Can H₄³⁺ as a tetrahedron hold together at any size?

Nuclei 1–4 (charge 1) are a from the origin along (1,1,1), (1,−1,−1), (−1,1,−1) and (−1,−1,1). They are held fixed. An electron in ℝ³, at distances r₁, …, r₄ from them, has H = −½Δ − 1/r₁ − 1/r₂ − 1/r₃ − 1/r₄ in atomic units. Does its ground energy E(a), plus the nuclear repulsion, ever fall below hydrogen's −0.5? If the charges are multiplied by t, below which t* does some size fall under the scaled atom's −0.5t²?

Bounds are rounded outwards (lower ones down, upper ones up), with coefficients of −1/a² rounded up and sizes after "up to" rounded down. The gap comes from the printed bounds.

The point group Td makes all 4 sites equivalent. The repulsion is u/a with u = 6/1.63, which with exact distances is between 3.67 and 3.68. So H₄³⁺ can be bound only where B = a(−0.5 − E) exceeds u.

Large a. For any vector field F, ‖∇ψ + Fψ‖² ≥ 0 shows that E is above the least value of W = potential + ½div F − ½F². Take F radial, of size Z(1 − r²/(0.81a)²), within 0.81a of each nucleus Z, and zero elsewhere. There the other charges Z′, at distances xa, attract by at most Φ/a + Gr/a², with Φ = Σ Z′/x and G = Σ Z′/(x(x − 0.81)). So W ≥ −Z²/2 − Φ/a − Gr/a² + (Z²r²/2 − 2Zr)/(0.81a)². Minimizing over r leaves −Z²/2 − Φ/a − (2 + 0.6561G/Z)²/(1.3122a²). Outside, W is harmonic, and it jumps up on leaving a sphere, so it is no lower. With exact distances and Φ and G rounded up, E is above this:
site 1: Φ = 3/1.63 ≈ 1.84 and G = 3/(1.63×0.823) ≈ 2.24, giving −0.5 − 1.84/a − 9.18/a².

Small a. E rises with a (Lieb–Simon) from the united atom's −8, so B ≤ u up to a = 3.67/7.5 ≥ 0.48. Birman–Schwinger floors carry that on. They keep 6 shells of Sturmians a site, and overstate the attraction by giving all later shells the next one's strength, 1/7:
E(0.48) ≥ −4.22 covers a ≤ 3.67/3.72, so up to 0.98.
E(0.98) ≥ −2.74 covers a ≤ 3.67/2.24, so up to 1.6.
E(1.6) ≥ −1.94 covers a ≤ 3.67/1.44, so up to 2.5.
E(2.5) ≥ −1.41 covers a ≤ 3.67/0.91, so up to 4.
E(4) ≥ −1.08 covers a ≤ 3.67/0.58, so up to 6.3.
From 6.3 on, the large-a formula gives B ≤ 3.3 ≤ 3.67. So no size of this H₄³⁺ is bound. With 1, 2, 3 and 4 shells the steps only get to 1.3, 2.3, 3.5 and 4.6. It takes 5 steps with 6 shells (50 ms) and 5 steps with 8 shells (90 ms).

Charges times t, at size a/t, have t² times the energy and t³ times the repulsion, so t* = sup B/u. (Below it the cluster beats one atom and bare nuclei, though it may still break up in other ways.) The floors below use 20 shells, or where starred Neumann bracketing with a sphere around each nucleus. Between rows E rises, and a²E lies above its chord, being a minimum of functions linear in a. That gives a ceiling on B throughout the stretch from the row before. The last column, from Gaussians, is uncertified.
a | E ≥ | B ≤ | B ≤, throughout | B ≈
0.3 | −5.259 | 1.43 | 1.58 | 1.43
0.6 | −3.718 | 1.94 | 1.94 | 1.93
0.9 | −2.890 | 2.16 | 2.16 | 2.15
1.2 | −2.375 | 2.25 | 2.25 | 2.25
1.5 | −2.023 | 2.29 | 2.29 | 2.28
1.8 | −1.768 | 2.29 | 2.30 | 2.28
2.4 | −1.426 | 2.23 | 2.29 | 2.22
3 | −1.209 | 2.13 | 2.23 | 2.12
3.6 | −1.066 | 2.04 | 2.13 | 2.03
4.8 | −0.9005 | 1.93 | 2.05 | 1.90
6 | −0.8170 | 1.91 | 1.95 | 1.86
7.2 | −0.7672 | 1.93 | 1.95 | 1.84
9 | −0.7213 | 2.00 | 2.02 | 1.84
12 | −0.6814 | 2.18 | 2.22 | 1.84
15 | −0.6609* | 2.42 | 2.43 | 1.84
18 | −0.6300* | 2.34 | 2.45 | 1.84
Beyond 18, the large-a formula gives B ≤ 2.35. At a = 1.5 a Sturmian trial function has E ≤ −2.021, so B reaches 2.28. The ceiling 2.45 comes from 15 ≤ a ≤ 18, where B is really about 1.84, so most of the slack there is in the floors. So 2.28/3.68 ≤ t* ≤ 2.45/3.67, or t* is in [0.619, 0.668], a gap of 7.9% of the lower end.